Bounds on the spin states of a dimer of face-sharing t₂g ions with nine electrons

The cluster has six orbitals and nine electrons, with model parameters in eV:
- ion A: orbitals a, e and e′ at ε = 0; U = 2.5, J = 0.5
- ion B: orbitals a, e and e′ at ε = −2; U = 2.5, J = 0.5
Each atom has Σ εᵢnᵢ + U Σ nᵢ↑nᵢ↓, plus Kanamori's (U − 5J/2)nᵢnⱼ − 2J Sᵢ·Sⱼ + J(c†ᵢ↑c†ᵢ↓cⱼ↓cⱼ↑ + h.c.) for each pair of its orbitals. The hopping −t Σσ (c†ᵢσ cⱼσ + h.c.) has t = 1 for A(a)–B(a); t = −0.25 for A(e)–B(e) and A(e′)–B(e′).

E(S) is this finite model's lowest energy with total spin S, measured from 13.5 eV, the rounded minimum without hopping. Which spin is lowest, and how much of the Hilbert space does a proof need?

Bounds are rounded outwards (lower ones down, upper ones up, after a tiny safety margin that can shift even round values). Differences and percentages come from the printed numbers.

Write n(s) for an atom with n electrons and spin s. The atomic multiplets used below are
- A: 3(3/2) at 3; 3(1/2) at 4.5 and 5.5; 4(1) at 8.5; 4(0) at 9.5 and 11; 5(1/2) at 15; 6(0) at 22.5
- B: 3(3/2) at −3; 3(1/2) at −1.5 and −0.5; 4(1) at 0.5; 4(0) at 1.5 and 3; 5(1/2) at 5; 6(0) at 10.5

Sort the states of spin S into classes by the multiplet on each atom. If a state's parts have lengths xₖ, then ⟨H⟩ ≥ Σ fₖxₖ² − 2Σ τₖₗxₖxₗ, where fₖ is class k's atomic energy and τₖₗ, for l < k, is the norm of the hopping between two classes. So this comparison matrix's lowest eigenvalue bounds E(S) from below. H also conserves the parity of the electron count in each of {A(a), B(a)}, {A(e), B(e)} and {A(e′), B(e′)}, so each parity sector can have its own matrix, and E(S) is at least the least of their bounds. Numerically a lowest state lies in (even, odd, even) for S = 1/2 and (odd, odd, odd) for S = 3/2. There the matrix has 10 classes for S = 1/2 and four classes for S = 3/2.

class | A B | f | τ to earlier rows, S = 1/2 | τ to earlier rows, S = 3/2 | x² at the bound, S = 3/2 | true weight
1 | 3(3/2) 6(0) | 0 | no such state | – | 0.379 | 0.428
2 | 4(1) 5(1/2) | 0 | – | 1.06 to 1 | 0.550 | 0.533
3 | 4(0) 5(1/2) | 1 | – | no such state | – | –
4 | 3(1/2) 6(0) | 1.5 | 0.893 to 2, 0.573 to 3 | no such state | – | –
5 | 5(1/2) 4(1) | 2 | 0.125 to 2, 1.03 to 3 | 1.11 to 2 | 0.070 | 0.039
6 | 3(1/2) 6(0) | 2.5 | 0.893 to 2, 0.535 to 3 | no such state | – | –
7 | 4(0) 5(1/2) | 2.5 | 0.729 to 5, 0.204 to 6 | no such state | – | –
8 | 5(1/2) 4(0) | 3 | 1.03 to 2, 0.669 to 3, 0.437 to 7 | no such state | – | –
9 | 5(1/2) 4(0) | 4.5 | 0.729 to 2, 0.437 to 3, 0.0833 to 7 | no such state | – | –
10 | 6(0) 3(3/2) | 6 | no such state | 1.06 to 5 | 0.001 | 0.0003
11 | 6(0) 3(1/2) | 7.5 | 0.893 to 5, 0.573 to 8 | no such state | – | –
12 | 6(0) 3(1/2) | 8.5 | 0.893 to 5, 0.535 to 8, 0.204 to 9 | no such state | – | –

With their entries unrounded, the matrices' lowest eigenvalues are at least −1.167 and −1.278. Next, keep all states below a cut in f. Alone they give an upper bound. Keeping their coupling to the rest, whose own block is replaced by floors from its comparison matrix, gives a lower bound. For S = 3/2 the cuts keep 10, 19 and 19 of 20 states. The last row is a verified diagonalization, and the others took 0.1 s in all.

method | E(1/2) | E(3/2)
classes by charge alone | ≥ −1.444 | ≥ −1.278
classes by multiplet | ≥ −1.583 | ≥ −1.278
classes by multiplet and parity | ≥ −1.167 | ≥ −1.278
cut at 1 eV | [−1.167, 0.001] | [−1.168, −1.060]
cut at 3 eV | [−1.049, −0.696] | [−1.159, −1.156]
cut at 6 eV | [−1.041, −1.034] | [−1.159, −1.156]
all states | [−1.0407, −1.0406] | [−1.1583, −1.1582]

For S = 3/2 the multiplet bound in the sector shown misses the last row's upper end by 0.1198 eV, or 10% of |E(3/2)|, which measures the gain from hopping. Making the true state's couplings between classes all negative changes nothing, so the slack comes from its parts not attaining the norms and floors. Finer classes needn't help: for S = 1/2, splitting the charge classes by multiplet lowers the bound. The ground state is a quartet, and the doublet is 117.5 to 117.7 meV higher. Given its upper bound, the rows down to the cut at 3 eV already exclude the other spin shown.

With every hopping scaled, the bound by multiplet and parity and a numerical eigenvector give these brackets.

factor | E(1/2) | E(3/2) | width/|E(3/2)|
0.25 | [−0.0831, −0.0787] | [−0.283, −0.272] | 4.0%
0.5 | [−0.328, −0.303] | [−0.595, −0.556] | 7.0%
1.5 | [−2.227, −1.953] | [−2.012, −1.791] | 12%
2 | [−3.373, −2.938] | [−2.780, −2.446] | 14%